Building the Kantorovich potential of three electrons on 8 sites of a triangular lattice

A finite lattice model has three electrons, at most one per site. Along two unit vectors at 60°, the sites are A (2,0), B (3,0), C (4,0), D (0,1), E (1,1), F (2,1), G (3,1), H (4,1):

     A B C
  D E F G H

The softened Coulomb pair energy 120/√(r² + 2) is rounded to w = 69, 54, 49, 40, 36, 31, 28 at squared distances r² = 1, 3, 4, 7, 9, 13, 16. The mean occupations are ρ = A 0.4, B 0.4, C 0.4, D 0.2, E 0.4, F 0.6, G 0.4, H 0.2. A plan is a mixture of configurations (lists of occupied sites) with these means, and V is the least mean repulsion of any plan. No quantum state with these occupations has less.

The pair energies are
   B  C  D  E  F  G  H
A 69 49 54 69 69 54 40
B    69 40 54 69 69 54
C       31 40 54 69 69
D          69 49 36 28
E             69 49 36
F                69 49
G                   69

Given any potential u on the sites, call a configuration's repulsion minus its sum of u its net energy. If c is the lowest of the 56 net energies, averaging gives V ≥ c + Σ u_i ρ_i. Start from the Hartree potential Σ_{j≠i} w_ij ρ_j, rounded: u = A 157, B 165, C 143, D 127, E 147, F 152, G 159, H 142. The lowest is BDH, with c = 122 − 165 − 127 − 142 = −312, so V ≥ −312 + 453.4 = 141.4.

If every lowest configuration has at most k electrons in a set S, but ρ(S) > k, raising u on S by δ gains δ(ρ(S) − k), until a fuller configuration ties. Each step scans many sets for an S with a large gain. It lists the configurations that are lowest, then one that ties with them soonest and its present net energy.
1. S = CF has ρ = 1 but gets none from BDH. CDF has 2 there, at 134 − 143 − 127 − 152 = −288, so δ = 24/2 = 12. Now u = (157, 165, 155, 127, 147, 164, 159, 142), c = −312, V ≥ 153.4.
2. S = AEFG has ρ = 1.8 but gets at most 1 from BDH, CDF. AFH has 2 there, at 158 − 157 − 164 − 142 = −305, so δ = 7. Now u = (164, 165, 155, 127, 154, 171, 166, 142), c = −319, V ≥ 159.
3. S = BFG has ρ = 1.4 but gets 1 from AFH, CDF. BDG has 2 there, at 145 − 165 − 127 − 166 = −313, so δ = 6. Now u = (164, 171, 155, 127, 154, 177, 172, 142), c = −325, V ≥ 161.4.
4. S = ABC has ρ = 1.2 but gets 1 from AFH, BDG, BEG, CDF. ACF has 2 there, at 172 − 164 − 155 − 177 = −324, so δ = 1. Now u = (165, 172, 156, 127, 154, 177, 172, 142), c = −326, V ≥ 161.6.

The lowest configurations can now be mixed into ρ, and such a plan attains the bound:
probability | configuration | repulsion | sum of u
0.4 | BEG | 54 + 69 + 49 = 172 | 498
0.2 | ACF | 49 + 69 + 54 = 172 | 498
0.2 | AFH | 69 + 40 + 49 = 158 | 484
0.2 | CDF | 31 + 54 + 49 = 134 | 460
Hence V = 0.4·172 + 0.2·172 + 0.2·158 + 0.2·134 = 161.6, which is 64.88 below the mean field, Σ_{i<j} w_ij ρ_i ρ_j = 226.48. Relative to that 64.88, the gap was 31% initially, 13% after step 1, 4.0% after step 2 and 0.31% after step 3.

Since c doesn't depend on ρ, the same u is a tangent bound for every other density:
charge moved | tangent bound | exact | an optimal plan
0.2 from E to H | 161.6 − 0.2·12 = 159.2 | 161 | 0.2 ACF + 0.2 AFH + 0.2 BDG + 0.2 BFH + 0.2 CEG
0.2 from G to A | 161.6 − 0.2·7 = 160.2 | 163.6 | 0.2 ACE + 0.2 ACF + 0.2 AFH + 0.2 BDF + 0.2 BEG
0.4 from F to H | 161.6 − 0.4·35 = 147.6 | 150.8 | 0.4 BEH + 0.2 ACG + 0.2 AFH + 0.2 CDG
0.4 from G to B | 161.6 + 0.4·0 = 161.6 | 168.8 | 0.2 ABF + 0.2 ACF + 0.2 BCE + 0.2 BDF + 0.2 BEH